Beyond T2 with three-electron density matrices: diboron dioxide (OBBO) with B1–O1 at 1.7 Å, (6e, 6o)

The model geometry is linear, with these bond lengths in Å: B1–O1, B2–O2 1.20; B1–B2 1.65. From there B1–O1 is set to 1.7 Å, the pieces moving rigidly. H is the Coulomb Hamiltonian of 6 electrons in the 6 natural orbitals of a ¹A₁ CASSCF/cc-pVDZ solution, with 10 inner orbitals (8 a₁, 1 b₁, 1 b₂) kept full. This finite model is defined by its integrals in double precision, and its lower bounds say nothing about the continuum.

Orbitals (C2v labels; main atomic weights):
1 (a₁): σ(B1–O1); O1 2p 65%, B1 2p 19%
2 (b₁), 3 (b₂): π(B1–O1); O1 2p 79%, B1 2p 21%
4 (b₁), 5 (b₂): π*(B1–O1); B1 2p 68%, O1 2p 20%
6 (a₁): σ*(B1–O1); B1 2s 32%, O1 2p 30%, B1 2p 25%

The determinant Φ with occupations |222000⟩ lies at −198.9742 hartree. E is H's lowest singlet eigenvalue, in millihartree (mEh) from there, and −E will be called the correlation energy. How much of the gap that the two-electron conditions leave do the four three-electron conditions close, and which of them matter?

Energy bounds are rounded outwards (lower ones down, upper ones up). The gaps and percentages that follow come from the printed numbers, except the last sentence's shares, which are rounded to add up to 100%.

⟨H⟩ is linear in the one- and two-electron density matrices (the moments), so its minimum under conditions that every state obeys is a lower bound, here certified in interval arithmetic. The minimizing moments are called the optimum. With annihilators a, occupations n = a†a and their total N, ⟨B†B⟩ ≥ 0 for any linear combination B of monomials aa (D), a†a† (Q) or a†a (G). For aaa (T1) or a†aa (T2), the three-electron terms cancel in ⟨B†B + BB†⟩ ≥ 0. The moments are spin-invariant, and obey the sum rules ⟨X(N − 6)⟩ = ⟨XS_z⟩ = 0 for X = 1 or a†a.

Full CI (55 ¹A₁ functions) gives a state Ψ with the leading weights |222000⟩ 0.878, |211110⟩ 0.023, |220020⟩ 0.018, |202200⟩ 0.018, |112101⟩ 0.018, |121011⟩ 0.018. Ψ proves E ≤ −184.2728 and is numerically exact, so a lower bound's gap to that is its own slack. With two-electron moments alone:
conditions | E ≥ | gap | gap over −E | seconds
DQG | −194.13 | 9.8572 | 5.3% | 0.09
DQG+T1 | −192.51 | 8.2372 | 4.5% | 0.1
DQG+T1+T2 | −186.64 | 2.3672 | 1.3% | 0.5

T1 and T2 each ask only that a sum of two squares be positive. With three-electron moments as further unknowns, each square can be held positive alone: ⟨B†B⟩ ≥ 0 for B of type aaa (D3) and a†a†a† (Q3), which add up to T1, and a†aa (E3) and a†a†a (F3), which add up to T2. The sum rules, now also with X = a†a†aa, tie the 20 electron triples to the 15 pairs. The unknowns grow from 120 to 835, and the new conditions are matrices of these sizes, by spatial symmetry.
operators | a₁ | a₂ | b₁ | b₂
D3, Q3, spin 1/2 | 18 | 16 | 18 | 18
D3, Q3, spin 3/2 | 4 | 8 | 4 | 4
E3, F3, spin 1/2 | 56 | 48 | 56 | 56
E3, F3, spin 3/2 | 22 | 24 | 22 | 22

Each line below adds some of them to DQG+T1+T2. An eigenvalue is the least value of a condition's mean square over B with coefficients of norm 1, and the last column has those below −10⁻⁵ of the conditions left out, at the optimum found. That optimum is uncertified. Its three-electron moments do not enter ⟨H⟩ and need not be unique, so one violated inequality can sometimes be mended at no cost, even where the whole condition cannot.
added | E ≥ | gap over −E | share of the DQG+T1+T2 gap closed | seconds | eigenvalues
D3 and Q3 | −186.64 | 1.3% | 0% | 1.3 | E3 −0.017, F3 −0.018
E3 | −184.546 | 0.15% | 88% | 1.7 | Q3 −0.00020, F3 −0.00052
F3 | −184.535 | 0.14% | 89% | 1.8 | D3 −0.00022, Q3 −0.00001, E3 −0.00049
E3 and F3 | −184.4646 | 0.10% | 92% | 2.3 | –
all four | −184.4640 | 0.10% | 92% | 2.8 | –

With D3 and Q3, the optimum violates F3, for example on orbitals 1 [σ(B1–O1)], 2, 3 [π(B1–O1)], 4 [π*(B1–O1)] and 6 [σ*(B1–O1)]. Take B₁ = a†₁↑a†₃↑a₄↓ and B₂ = a†₂↑a†₃↑a₆↓.
rounded mean of | Ψ | optimum
B₁†B₁ = (1−n₁↑)(1−n₃↑)n₄↓ = n₄↓ − n₁↑n₄↓ − n₃↑n₄↓ + n₁↑n₃↑n₄↓ | 0.00172 | 0.00049
B₂†B₂ = (1−n₂↑)(1−n₃↑)n₆↓ | 0.00175 | 0.00036
B₁†B₂ = −(1−n₃↑)a†₂↑a†₄↓a₆↓a₁↑ | 0.00016 | 0.00079
In the last column the cross term's size exceeds the Cauchy–Schwarz limit √(0.00049×0.00036) = 0.00042. For B = B₁ − B₂, ⟨B†B⟩ = 0.00049 + 0.00036 − 2×0.00079 = −0.00073, against 0.00315 in Ψ. T2 lets this pass, because the optimum's ⟨BB†⟩ is about 1.8, which makes up for it. Imposing this 2×2 block alone gains next to nothing.

The optima can be compared with Ψ. In this selection, n with no arrow counts both spins, and S is an orbital's spin.
rounded mean of | Ψ | all four | DQG+T1+T2 | DQG
n₁ | 1.926 | 1.925 | 1.922 | 1.915
n₂, n₃ | 1.906 | 1.906 | 1.902 | 1.892
n₄, n₅ | 0.093 | 0.094 | 0.097 | 0.108
n₆ | 0.075 | 0.075 | 0.078 | 0.085
a†₄↑a†₄↓a₂↓a₂↑ | −0.139 | −0.139 | −0.141 | −0.151
a†₆↑a†₆↓a₁↓a₁↑ | −0.119 | −0.119 | −0.122 | −0.127
a†₆↑a†₆↓a₂↓a₂↑ | −0.024 | −0.024 | −0.024 | −0.036
S₂·S₄ | −0.026 | −0.027 | −0.026 | −0.027
S₁·S₆ | −0.021 | −0.022 | −0.021 | −0.023

So −184.4640 ≤ E ≤ −184.2728. The three-electron conditions divide the gap by about 2.3672/0.1912 = 12, for 5.6 times the run time. What is left is the sum of the certificate's squares in Ψ. In the one found, before rounding, F3 holds 53%, E3 holds 46% and the others 1%.